The 5gδ level of LiHe⁴⁺ at R = 6 bohr

An electron in ℝ³ has H = −½Δ − 3/r_A − 2/r_B in atomic units, with A and B fixed 6 apart. In ξ = (r_A+r_B)/6 and η = (r_B−r_A)/6, 5gδ has axial angular momentum m = 2, no node in ξ and 2 nodes in η. We enclose the 5gδ eigenvalue E.

Bounds are rounded outwards (lower ones down, upper ones up). Gaps and percentages come from the printed numbers, unless stated otherwise.

At R = 0 the level is the 5g state of charge 5, at −1/2. 3dδ, 4fδ and 5gδ never cross, so at large R they end at −1/2 (n = 3 on A), −9/32 (n = 4 on A) and −2/9 (n = 3 on B), 5gδ with parabolic numbers n₁ = 0, n₂ = 0.

With E = −(1/18)p², 2r_Ar_B(H−E) splits into
X = −∂(ξ²−1)∂ + 4/(ξ²−1) + p²(ξ²−1) − 30ξ on ξ > 1 and Y = −∂(1−η²)∂ + 4/(1−η²) + p²(1−η²) − 6η on |η| < 1.
Let α be X's lowest eigenvalue, and β Y's third. Both grow with p, and they cancel at the p of 5gδ. So any p and λ with α ≥ λ ≥ −β prove E ≥ −(1/18)p², and the reverse inequalities prove the reverse.

For a lower bound take p = 3.05 and λ = −25.5, and put ν = 30/2p = 300/61 and x = 6.1(ξ−1). Expand in Laguerre functions, f = x e^(−x/2) Σ cₖLₖ⁽²⁾(x), whose squared norms go as the binomials C(k+2,2). X is the diagonal 12.2(k+3/2) − ν(ν−1) − 30, plus D†D with D = x d/dx + x/2 − 239/61, minus 12.2/(x+12.2). D†D is a sum of squares that link neighbouring k. The last term is −1 plus more squares, since f²x/(x+12.2) is the minimum of (f−d)² + xd²/12.2 over a second series d with coefficients dₖ. Dropping the squares that reach k ≥ 3 can only lower X + 25.5. It leaves a diagonal tail ≥ 30.1 and this form, exact in the proof and rounded here:
−6.469c₀² + 17.19c₁² + 107.6c₂² + (2.918c₀ + 3c₁)² + 3(1.918c₁ + 4c₂)² + (c₀ − d₀)² + 3(c₁ − d₁)² + 6(c₂ − d₂)² + 0.2459(d₀ − d₁)² + 0.9836(d₁ − d₂)².
Gaussian elimination, here and below on the exact form, gives the pivots 1.25 (d₀), 2.24 (c₀), 4.16 (d₁), 4.87 (c₁), 6.69 (d₂), 51.0 (c₂). Each negative one counts an eigenvalue under λ, and with no negative pivot, α ≥ −25.5.

On series Σ (2l+1)uₗPₗ⁽²⁾(η) of associated Legendre functions, Y − 25.5 has the form Σ C(l+2,4)[(2l+1)(l²+l−31.5)uₗ² + 6(l+3)(uₗ−uₗ₊₁)² + 9.3025(l+3)(l+4)(uₗ−uₗ₊₂)²/(2l+3)]. Dropping the squares that reach l ≥ 8 leaves a tail ≥ 40.5 and this symmetric 6×6 band matrix:
l | diagonal | to l+1 | to l+2 | pivot
2 | −57.63 | −30 | −39.87 | −57.6
3 | −255.4 | −180 | −217.1 | −240
4 | 7.741 | −630 | −710.4 | 141
5 | 3753 | −1680 | −1803 | 2276
6 | 15725 | −3780 | – | 4665
7 | 51888 | – | – | 39804
With 2 negative pivots, β ≥ 25.5 and E ≥ −(1/18)(3.05)² ≥ −0.517.

For an upper bound keep every square, but set the coefficients with k ≥ 3 or l ≥ 8 to zero, which can only raise α and β. At p = 3.02, λ = −25.7 and ν = 750/151, X + 25.7 gives
−6.883c₀² + 15.59c₁² + 103.7c₂² + (2.967c₀ + 3c₁)² + 3(1.967c₁ + 4c₂)² + 6(0.9669c₂)² + (c₀ − d₀)² + 3(c₁ − d₁)² + 6(c₂ − d₂)² + 0.2483(d₀ − d₁)² + 0.9934(d₁ − d₂)² + 2.483d₂²,
which is about −8.5 at (d₀, c₀, d₁, c₁, d₂, c₂) = (11, 15, −2, −4, 0, 1), so α < −25.7. Y − 25.7 gives Σ C(l+2,4)[(2l+1)(l²+l−31.7)uₗ² + 6(l+3)(uₗ−uₗ₊₁)² + 9.1204(l+3)(l+4)(uₗ−uₗ₊₂)²/(2l+3)]:
l | diagonal | to l+1 | to l+2 | pivot
2 | −59.41 | −30 | −39.09 | −59.4
3 | −266.7 | −180 | −212.8 | −252
4 | −33.95 | −630 | −696.5 | 93.9
5 | 3636 | −1680 | −1768 | 1212
6 | 19360 | −3780 | – | −9398
7 | 66471 | – | – | 78158
With 3 negative pivots, β < 25.7 and E < −0.506.

Keeping N Laguerre and L Legendre terms, and tuning p, gives these bounds on E. The spreads are the distances between the two bounds on α, and on β, at the true p.
N | L | α spread | β spread | lower | upper | gap/(−E) | time
0 | 0 | – | – | −1.03 | none | – | 6 ms
2 | 4 | 0.7 | 4 | −0.604 | −0.502 | 20% | 8 ms
3 | 6 | 0.006 | 0.08 | −0.5130 | −0.5113 | 0.33% | 7 ms
3 | 8 | 0.006 | 0.0002 | −0.51150 | −0.51137 | 0.025% | 6 ms
4 | 8 | 1×10⁻⁷ | 0.0002 | −0.5114185 | −0.5114152 | 0.00065% | 6 ms
4 | 10 | 1×10⁻⁷ | 1×10⁻⁷ | −0.5114152789 | −0.5114152736 | 1.0×10⁻⁶% | 6 ms
The first row, with no squares, solves 6p + 15/p − 225/p² = 17. With long cuts but one whole group of squares omitted, the bound is −0.670 without p²(1−η²) (31% too low), −0.642 without 6(1−η) (26% too low), −0.614 without D†D (20% too low) and −0.5165 without the differences of the dₖ (0.99% too low).

Uncertified, the eigenfunctions of X and Y for 5gδ have ⟨ξ⟩ = 1.792, ⟨ξ²⟩ = 3.383, ⟨η⟩ = −0.046 and ⟨η²⟩ = 0.398. So ⟨1/r_A⟩ = (1/3)(1.792 − 0.046)/(3.383 − 0.398) = 0.195, ⟨1/r_B⟩ = (1/3)(1.792 + 0.046)/(3.383 − 0.398) = 0.205. Their unrounded values give ⟨−½Δ⟩ = 0.484 and, by the virial theorem, dE/dR = 0.0046.

Changing the number of η nodes from 2, cuts that reach a gap of 0.01% before rounding give:
level | ξ, η nodes | p | N | L | E
3dδ | 0, 0 | 3.8 | 3 | 7 | [−0.81730, −0.81726]
4fδ | 0, 1 | 3.5 | 3 | 7 | [−0.66235, −0.66231]
5gδ | 0, 2 | 3.0 | 4 | 8 | [−0.51142, −0.51141]
6hδ | 0, 3 | 2.6 | 4 | 8 | [−0.36692, −0.36688]
7iδ | 0, 4 | 2.2 | 5 | 9 | [−0.26570, −0.26569]